The dipole moment μ_z of dichlorosilane from density matrices under an energy cap

Dichlorosilane, Cl₂H₂Si, has the SMILES Cl[SiH2]Cl, whose order numbers its heavy atoms. The conformer taken has these (x, y, z) in Å and their images under x → −x and y → −y: Cl1 (0, −1.66, 1.02), Si2 (0, 0, −0.15), H on Si2 (−1.24, 0, −0.95). Ĥ is the Coulomb Hamiltonian of 8 electrons (42 more are frozen) in 8 orbitals: 11a₁² 2a₂² 8b₂² 4b₁² of Hartree–Fock (RHF) in cc-pVDZ, and the span of their 4 most occupied MP2 natural virtuals. Its rounded integrals define a finite-basis problem, not the continuum one. Energies are in mEh, with totals counted from E(RHF) = −1209.200 Eh. The Fock levels are 11a₁ −482, 2a₂ −482, 8b₂ −465, 4b₁ −453, 12a₁ 953, 5b₁ 954, 3a₂ 956 and 9b₂ 957. Percentages are uncertified weights of vectors in excitations i → a of the RHF determinant (only the largest are listed).

ψ is the lowest of 468 ¹A₁ states (in C₂v), and A is the dipole moment μ_z, Σqz over all charges q, about the centre of nuclear charge (in D). Operators are projected on these states. Enclose ⟨A⟩ in ψ by semidefinite programs over the 316 elements of the one- and two-electron density matrices, given the electron number N, the spin S and an upper bound U on the energy. Bounds are rounded outwards. Widths are taken from the printed bounds; other table entries, intermediate steps and diagnostics use unrounded values.

The one-electron matrix of A has the rounded eigenvalues −3.46, −3.32, −2.89, −2.28, −0.31, −0.27, 0.41, 1.82, and the frozen electrons add 3.49. Filling the unrounded ones from either end with 4 pairs gives A₋ = −20.5 ≤ A ≤ A₊ = 6.8. Shell by shell, RHF gives 3.489 (frozen electrons) − 2×0.540 (11a₁) − 2×1.752 (2a₂) − 2×1.655 (8b₂) + 2×1.408 (4b₁) ≈ −1.59. Every state has ⟨O†O⟩ ≥ 0 for O ~ aa (D), a†a† (Q) and a†a (G), and ⟨O†O + OO†⟩ ≥ 0 for aaa (T1) and a†aa (T2). For O ~ a†a that keep its spin and spatial symmetry, the eigenstate ψ also obeys 4 Brillouin equations ⟨[Ĥ, O]⟩ = 0 (B) and, being the lowest, stability, ⟨[O†, [Ĥ, O]]⟩ ≥ 0 (St). So ⟨A⟩ lies between the extremes of A over all density matrices that pass these tests and have ⟨Ĥ⟩ ≤ U; no gap is needed. With U = −33.30, from full CI, verified dual solutions give these intervals, whose widths are in units of 0.0338, the distance from RHF's −1.5901 to the uncertified true −1.6239:
conditions | largest block | seconds | energy ≥ | ⟨A⟩ | width
D and occupations ≤ 2 | 12 | 0.17 | −2207 | [−15.5, 6.8] | 660
DQ | 12 | 0.20 | −122 | [−3.8, 0.3] | 120
DQG | 16 | 0.42 | −34.03 | [−1.82, −1.44] | 11
DQG + B | 16 | 0.38 | −34.03 | [−1.643, −1.614] | 0.86
DQG + T1 + T2 | 128 | 9.4 | −33.318 | [−1.652, −1.596] | 1.7
DQG + T1 + T2 + B | 128 | 8.8 | −33.318 | [−1.6257, −1.6221] | 0.11

B removes 92% of the DQG width. It cannot raise the energy bound, since the relaxed set is closed under orbital rotations. T1 and T2 take the distance from that bound to U from 0.73 to 0.018, for which a square-root law predicts a width of 0.38×√(0.018/0.73) ≈ 0.060; it is 0.056. Keeping occupations between 0 and 2, DQG + B gives [−1.661, −1.607] without D, [−1.667, −1.606] without Q and [−2.30, −1.58] without G.

On states of this N and S, with the squares O†O sorted by O's spin, the DQG certificates read, with rounded multipliers, A + 1.82 ⪰ 0.129(U − Ĥ) + squares, whose mean in ψ includes 85% from singlet G and 11% from singlet D; and −1.44 − A ⪰ 0.128(U − Ĥ) + squares, whose mean in ψ includes 84% from singlet G and 11% from singlet D. DQG's extreme one-electron density matrices (uncertified) differ most in:
element | of A | at the minimum | in ψ | at the maximum
2a₂–3a₂ | 1.59 | −0.017 | −0.0003 | 0.017
11a₁–12a₁ | 1.49 | −0.017 | −4×10⁻⁵ | 0.016
8b₂–9b₂ | 1.5 | −0.017 | −0.001 | 0.016
4b₁–5b₁ | 1.23 | −0.014 | 0.0002 | 0.013
The minimum has |⟨[Ĥ, O]⟩| = 49 for the rotation of 2a₂ into 3a₂, and a violated doublet T2 condition, led by a†(11a₁) a(8b₂) a(2a₂). The maximum has |⟨[Ĥ, O]⟩| = 49 for the rotation of 2a₂ into 3a₂, and a violated doublet T2 condition, led by a†(8b₂) a(11a₁) a(2a₂).

Looser caps give these intervals, beside the extremes over genuine states under the same cap:
cap U | all ¹A₁ states (uncertified) | DQG | DQG + B | DQG + B + St
none | – | [−20.5, 6.8] | [−13.0, −1.3] | [−11.4, −1.3]
0 (RHF) | [−2.9, −0.4] | [−3.0, −0.3] | [−1.80, −1.58] | [−1.80, −1.58]
−32.9 (CISD) | [−1.76, −1.48] | [−1.87, −1.39] | [−1.647, −1.611] | [−1.647, −1.611]
−33.30 (full CI) | [−1.645, −1.603] | [−1.82, −1.44] | [−1.643, −1.614] | [−1.643, −1.614]

Under the RHF, CISD and full CI caps, DQG + B gives a narrower interval than perfect knowledge of which density matrices belong to states would. With no cap, B and St leave 37% of DQG's interval, and B alone 43%. The RHF value, −1.59013, is first excluded by DQG + B, and DQG + T1 + T2 + B proves that correlation in this space lowers ⟨A⟩ by 0.0319 to 0.0356 D. ⟨A⟩ is negative, as DQG is the first to prove.